How much do the electrons of Au²²⁺ repel?

The gold ion Au²²⁺ has 57 electrons and a fixed nucleus, with H = Σᵢ(−½∇ᵢ² − 79/rᵢ) + W (continuum, nonrelativistic, atomic units), where W sums 1/rᵢⱼ over 1596 pairs. Bound ⟨W⟩ and ⟨Σ1/rᵢ⟩ in an exact ground state, of energy E.

Bounds are rounded outwards (lower ones down, upper ones up). The gap and percentages come from the printed numbers.

The Hartree–Fock determinant [Kr] 4d¹⁰ 4f¹¹ ⁴I° gives E ≤ −17671. So for any number t, a lower bound L on H + tW gives, in the ground state, t⟨W⟩ ≥ L − E ≥ L + 17671. Smearing the 57 electrons to Gaussians of width s lowers their repulsion, and their difference from a screening charge (charges q shaped like exp(−r²/a²)) has a positive Coulomb energy. Dropping that square gives Onsager's inequality W ≥ Σᵢu(rᵢ) − D, with u(r) = maxₛ[Σq erf(r/√(a² + s²))/r − 1/(√(2π)s)] and D = ΣΣqq′/√(π(a² + a′²)). That leaves independent electrons, whose lowest levels we add up. At t = 0, (q, a) = (1.6, 0.018), (6.3, 0.053), (16.1, 0.14), (32.7, 0.37) gives D ≤ 5703.71 (the unrounded sum of self-energies near 56.7, 299, 739, 1153 and cross terms near 203, 206, 159, 765, 622, 1502). At a few radii, with one term for each Gaussian and the smeared electron's self-energy last, adding the terms as rounded:

r | best s | u(r) | screened charge 79 − ru
0.01 | 0.013 | 76 + 129 + 129 + 100 − 31 = 403 | 75.0
0.02 | 0.015 | 62 + 124 + 128 + 100 − 27 = 387 | 71.3
0.05 | 0.024 | 31.4 + 97.7 + 122.8 + 98.9 − 16.6 = 334.2 | 62.3
0.1 | 0.039 | 16.0 + 61.0 + 107.8 + 96.8 − 10.2 = 271.4 | 51.9
0.2 | 0.065 | 8.0 + 31.5 + 75.1 + 89.7 − 6.1 = 198.2 | 39.4
0.5 | 0.15 | 3.20 + 12.60 + 32.18 + 60.39 − 2.66 = 105.71 | 26.1
1 | 0.37 | 1.60 + 6.30 + 16.09 + 32.48 − 1.08 = 55.39 | 23.6

Lower bounds on the filled levels of −½∇² − 79/r + u are 1s² −2733.27, 2s² −479.53, 2p⁶ −463.46, 3s² −130.94, 3p⁶ −123.10, 3d¹⁰ −108.15, 4s² −45.20, 4p⁶ −41.70, 4d¹⁰ −35.15, 4f¹¹ −26.27, so E ≥ −12269.41 − 5703.71 ≥ −17974. That gap, 303 or 1.7% of the upper bound's size, gets divided by t, so t can't be small, while a large t distorts the atom.

The ground state's kinetic energy is |E| (virial theorem), so rescaling it gives the sharper 2|E| − t⟨W⟩ ≤ 2√(|E||L|). As |E| − √(|E||L|) grows with |E| here, 17671 may stand for |E|. The table shows both versions.

t | L | ⟨W⟩, plain | ⟨W⟩, rescaled
−1 | −24379 | ≤ 6708 | ≤ 6170
−0.95 | −24009 | ≤ 6672 | ≤ 6162
−0.7 | −22233 | ≤ 6518 | ≤ 6144
−0.5 | −20907 | ≤ 6472 | ≤ 6201
−0.3 | −19666 | ≤ 6650 | ≤ 6473
−0.2 | −19079 | ≤ 7040 | ≤ 6906
−0.1 | −18515 | ≤ 8440 | ≤ 8342
0.1 | −17457 | ≥ 2140 | ≥ 2146
0.2 | −16969 | ≥ 3510 | ≥ 3545
0.3 | −16515 | ≥ 3853 | ≥ 3918
0.5 | −15707 | ≥ 3928 | ≥ 4043
0.7 | −15038 | ≥ 3761 | ≥ 3913
1 | −14194 | ≥ 3477 | ≥ 3667

At t = −0.7, with u and D multiplied by 0.3, (q, a) = (1.7, 0.018), (6.8, 0.053), (16.1, 0.13), (32.3, 0.26) gives 0.3D ≤ 2204.13 (the unrounded sum of self-energies near 19.2, 104, 239, 480 and cross terms near 69.9, 70.6, 71.3, 264, 280, 606) and, per electron, the lower bounds 1s² −2985.30, 2s² −674.02, 2p⁶ −668.36, 3s² −270.22, 3p⁶ −267.04, 3d¹⁰ −261.07, 4s² −141.78, 4p⁶ −140.02, 4d¹⁰ −136.74, 4f¹¹ −132.32, so H + tW ≥ −20028.78 − 2204.13 ≥ −22233. Hence ⟨W⟩ ≤ 2(17671 − √(17671 × 22233))/(−0.7) ≤ 6144.

At t = 0.5, with u and D multiplied by 1.5, (q, a) = (4.5, 0.03), (16.6, 0.12), (20.8, 0.38), (12.5, 1.2) gives 1.5D ≤ 6161.78 (the unrounded sum of self-energies near 404, 1374, 681, 77.9 and cross terms near 1022, 416, 79.3, 1467, 291, 350) and, per electron, the lower bounds 1s² −2617.84, 2s² −398.70, 2p⁶ −376.66, 3s² −81.03, 3p⁶ −71.34, 3d¹⁰ −52.93, 4s² −13.71, 4p⁶ −10.24, 4d¹⁰ −4.20, 5s² −0.53, 9 at the edge of the continuum −0.01, so H + tW ≥ −9544.45 − 6161.78 ≥ −15707. Hence ⟨W⟩ ≥ 2(17671 − √(17671 × 15707))/0.5 ≥ 4043.

So 4043 ≤ ⟨W⟩ ≤ 6144, around the determinant's 5486. The width is 38% of that value and 6.9 times the energy gap, and rescaling removed 17% of the plain interval. The virial theorem also gives 79⟨Σ1/rᵢ⟩ = ⟨W⟩ + 2|E|, so ⟨Σ1/rᵢ⟩ is between (4043 + 35342)/79 ≥ 498 and (6144 + 35948)/79 ≤ 533. The determinant has 2 × 78.5 + 2 × 18.5 + 6 × 18.5 + 2 × 7.2 + 6 × 7.1 + 10 × 7.1 + 2 × 3.2 + 6 × 3.1 + 10 × 2.9 + 11 × 2.7 ≈ 517, subshell by subshell. The ratio of repulsion to nuclear attraction, ⟨W⟩/(⟨W⟩ + 2|E|), lies between 0.101 and 0.149.